Four particles with a Gaussian well: the lowest level of each permutation symmetry

Four particles of equal mass move in the three-dimensional continuum at zero total momentum, with H = Σpᵢ²/2m + Σv(rᵢⱼ) over 6 pairs and v(r) = −4 exp(−r²). Units are ħ = m = 1. Functions of their positions are sorted by Young diagrams, from the symmetric [4] to the antisymmetric [1,1,1,1]. Bound the bottom E of the spectrum for each diagram. Which orderings follow?

Bounds and ranges are rounded outwards (lower ends down, upper ends up). Gaps come from the printed numbers.

Pairs. At zero total momentum H is the sum over pairs of ap² + v with a = 2/4 (Hall–Post), so an even pair is above that operator's lowest even level, and an odd pair above its lowest odd one (0 if there is none). These are at least −0.7840 and 0. On average, even pairs outnumber odd ones by the diagram's content, Σ(column − row).
Stars. H is also half the sum, over each choice of a central particle, of the others moving independently around it in ap² + v with a = 1/3 (Lévy-Leblond). They must fill its levels as if each column of the diagram were one kind of fermion. Let Fₙ be the sum of the lowest n states; labels such as 1p count the levels within a partial wave. A column of length n then contributes [(4 − n)Fₙ + nFₙ₋₁]/2. The lowest states are at or above −1.2073 (1s) and 0 (the continuum).
diagram | content | even, odd pairs | pairs: E ≥
[4] | 6 | 6, 0 | −4.704
[3,1] | 2 | 4, 2 | −3.136
[2,2] | 0 | 3, 3 | −2.352
[2,1,1] | −2 | 2, 4 | −1.568
[1,1,1,1] | −6 | 0, 6 | 0
Stars beat pairs for none of these; for [1,1,1,1] they give 2 F₃ ≥ −2.415.

Upper bounds come from one determinant for each column, a product that has exactly that symmetry because the columns fill nested sets of oscillator orbitals, the lowest being exp(−r²/2s), filled in the order x, y, z, xx, xy, xz, yy, …. With Q quanta, their internal kinetic energy is (Q + 4.5)/2s, and their potential energy is a sum of Talmi integrals Iₖ, the means of v in the densities r²ᵏ exp(−r²/2s). As v is concave in r², any tangent α + λr² lies above it, and that solvable problem bounds E from the same side (envelope theory). The gap to the best lower bound is relative to the size of the lower bound. Where no s binds, separated particles give 0.
diagram | Q | ⟨V⟩ | s | E ≤ | envelope: E ≤ | gap
[4] | 0 | 6I₀ | 0.336 | −4.404 | −2.348 | 6.4%
[3,1] | 1 | 4I₀ + 2I₁ | 0.436 | −1.608 | – | 49%
[2,2] | 2 | (11/4)I₀ + (5/2)I₁ + (3/4)I₂ | – | 0 | – | –
[2,1,1] | 2 | 2I₀ + 4I₁ | – | 0 | – | –
[1,1,1,1] | 3 | 6I₁ | – | 0 | – | –

What follows. The bounds order 6 of the 10 pairs of diagrams, through chains of these steps: [4] is below [3,1] and [2,2]; [3,1] is below [2,1,1] and [1,1,1,1]. The step from [4] to [3,1] costs between 1.2 and 3.1.